An acceptor in a spherical valence band without spin–orbit coupling under uniaxial strain

The Luttinger parameters are γ₁ = 1 and γ₂ = γ₃ = 0.2. With spin-1 matrices J, in effective atomic units, H = 0.9p² − 0.6(p·J)² − 0.05J_z² − 1/r. Enclose E, the lowest level with F_z = L_z + J_z = 1 and even parity, in the 3D continuum.

Bounds are rounded outwards (lower ones down, upper ones up). Gaps and percentages come from the printed numbers.

The bands' inverse masses are 0.6 and 1.8. At p = 0 the states J_z = 1, 0, −1 have energies −0.05, 0 and −0.05, so the lowest edge is E₀ = −0.05. The kinetic energy is ½p·Gp for a 9×9 matrix G, whose symmetric choice has eigenvalues 0 (×3), 1.2 (×5) and 3. The momenta commute, so 0.6iε_abc J_c can be added to G_ab for free, which makes them 0.6 (×8) and 4.2.

The kinetic energy is at least 0.3p², and the sector's lowest Coulomb level has n = 1, so E ≥ −1/(2·0.6·1²) − 0.05 ≥ −0.8834. From above, the trial function e^(−λr) with nℓ, m, spin = 1s, 0, 1 has ⟨H⟩ = 0.5λ² − λ − 0.05, and λ = 1 gives E ≤ −0.55.

To prove E ≥ ε, show that H − ε has no negative eigenvalue. For a share t of the kinetic energy, write H − ε = [t(p² + λ²)/2 − 1/r] + W. The bracket is diagonal in the Sturmians, which are Coulomb functions with the common exponent λ and ⟨1/r⟩ = 1. Its entries are tλn − 1, with n = radial nodes + ℓ + 1, so only the first few are negative. W is a sum of squares ‖Xψ‖². Projecting each Xψ on a few Sturmians can only lower it, and leaves a finite matrix (Bazley–Fox).

Take t = 0.59, λ = 1.5 and ε = −0.7138, so that W = ½p·(G − 0.59)p + diag(0.00005, 0.05005, 0.00005). Drop the last term, which is positive. Let c₁ to c₁₀ be ψ's coefficients on (nℓ, m, spin) = (1s, 0, 1), (2s, 0, 1), (3s, 0, 1), (3d, 2, −1), (3d, 1, 0), (3d, 0, 1), (4s, 0, 1), (4d, 2, −1), (4d, 1, 0), (4d, 0, 1). The bracket is nonnegative on all others, and on these it gives
  −0.115c₁² + 0.77c₂² + 1.655c₃² + 1.655c₄² + 1.655c₅² + 1.655c₆² + 2.54c₇² + 2.54c₈² + 2.54c₉² + 2.54c₁₀².
Projected on n ≤ 3, the term in p·(G − t)p adds
  0.2768(c₁ + (√2/3)c₂ − (√3/3)c₃ + (80/41)c₄ − (40√2/41)c₅ + (40√6/123)c₆ − (1/3)c₇ + (40√6/123)c₈ − (40√3/123)c₉ + (40/123)c₁₀)²
  + 0.3075(c₂ − (√2/2)c₇ + (40√3/41)c₈ − (20√6/41)c₉ + (20√2/41)c₁₀)²
  + 0.03534(c₄ − 0.5270c₅ + 0.3043c₆ + (√6/6)c₈ − 0.2152c₉ + 0.1242c₁₀)²
  + 0.01235(c₅ − 0.1567c₆ + (√6/6)c₉ − 0.06399c₁₀)²
  + 0.009814(c₆ + (√6/6)c₁₀)²
  + 0.02945(c₈ − 0.5270c₉ + 0.3043c₁₀)²
  + 0.01030(c₉ − 0.1567c₁₀)²
  + 0.008179(c₁₀)².
The sum has the diagonal 0.162, 1.14, 1.75, 2.74, 2.20, 1.84, 2.72, 3.63, 3.09, 2.73. Eliminating c₁₀ down to c₁ gives the pivots 2.73, 3.05, 3.39, 2.65, 1.83, 2.12, 2.38, 1.70, 0.970, 0.012. With no negative pivots, E ≥ −0.7138.

Now every square is projected on n ≤ N + 1 and ℓ ≤ max ℓ + 1. The upper bound is Rayleigh–Ritz's on n ≤ N, with its own λ, and both are checked in interval arithmetic.
N | max ℓ | functions | λ | t | lower | upper | gap/binding | seconds, given λ
1 | 0 | 1 | 1.5 | 0.58 | −0.711 | −0.55 | 0.25 | 0.1
2 | 1 | 2 | 1.4 | 0.598 | −0.699 | −0.55 | 0.24 | 0.1
3 | 2 | 6 | 1.4 | 0.598 | −0.6897 | −0.6752 | 0.023 | 0.1
5 | 4 | 17 | 1.4 | 0.59 | −0.6858 | −0.6816 | 0.0066 | 0.2
7 | 5 | 31 | 1.4 | 0.59 | −0.6843 | −0.68258 | 0.0027 | 0.2
10 | 6 | 64 | 1.4 | 0.59 | −0.68354 | −0.68287 | 0.0011 | 0.2
14 | 7 | 104 | 1.4 | 0.59 | −0.68323 | −0.682972 | 4.1e-4 | 0.2
20 | 8 | 200 | 1.4 | 0.59 | −0.683086 | −0.682992 | 1.5e-4 | 0.4
28 | 10 | 358 | 1.4 | 0.59 | −0.683033 | −0.682996 | 5.8e-5 | 0.7
40 | 13 | 634 | 1.4 | 0.59 | −0.683010 | −0.682996 | 2.2e-5 | 2
The binding energy obeys 0.632996 ≤ E₀ − E ≤ 0.633010, and relative gaps use its lower end. The earlier lower bounds fall short of the best upper one by 32% (heaviest mass) and 4.9% (the worked projection).

Keeping only the lowest angular momenta, at N = 20 and the same λ, with t searched afresh:
max ℓ | its weight in ψ at N = 40 (uncertified) | lower | upper
0 | 0.92196 | −0.689 | −0.54
2 | 0.07803 | −0.683086 | −0.682989
4 | 2.7e-6 | −0.683086 | −0.682992
6 | 9.8e-11 | −0.683086 | −0.682992

The best Ritz function's moments (uncertified), with the first trial's in brackets, are ⟨1/r⟩ ≈ 1.27 (1.00), ⟨r⟩ ≈ 1.22 (1.50), ⟨p²⟩ ≈ 1.86 (1.00), ⟨J_z⟩ ≈ 0.881 (1.00) and ⟨J_z²⟩ ≈ 0.978 (1.00).

Varying the coefficient of J_z²:
coefficient of J_z² | E₀ | binding at least | at most
0 | 0 | 0.63413 | 0.63418
−0.025 | −0.025 | 0.63355 | 0.63359
−0.05 | −0.05 | 0.63299 | 0.63301
−0.1 | −0.1 | 0.63195 | 0.63199
−0.2 | −0.2 | 0.63010 | 0.63015

The sector's lowest level of H + gJ_z² is concave in g, and its slope is the mean ⟨J_z²⟩. So the chords between lower bounds at ±g and E ≤ −0.682996 enclose that mean.
g | lower at g | lower at −g | mean ≥ | ≤
0.01 | −0.673230 | −0.692794 | 0.9766 | 0.9798
0.002 | −0.681054 | −0.684967 | 0.971 | 0.986
0.0002 | −0.682815 | −0.683205 | 0.90 | 1.05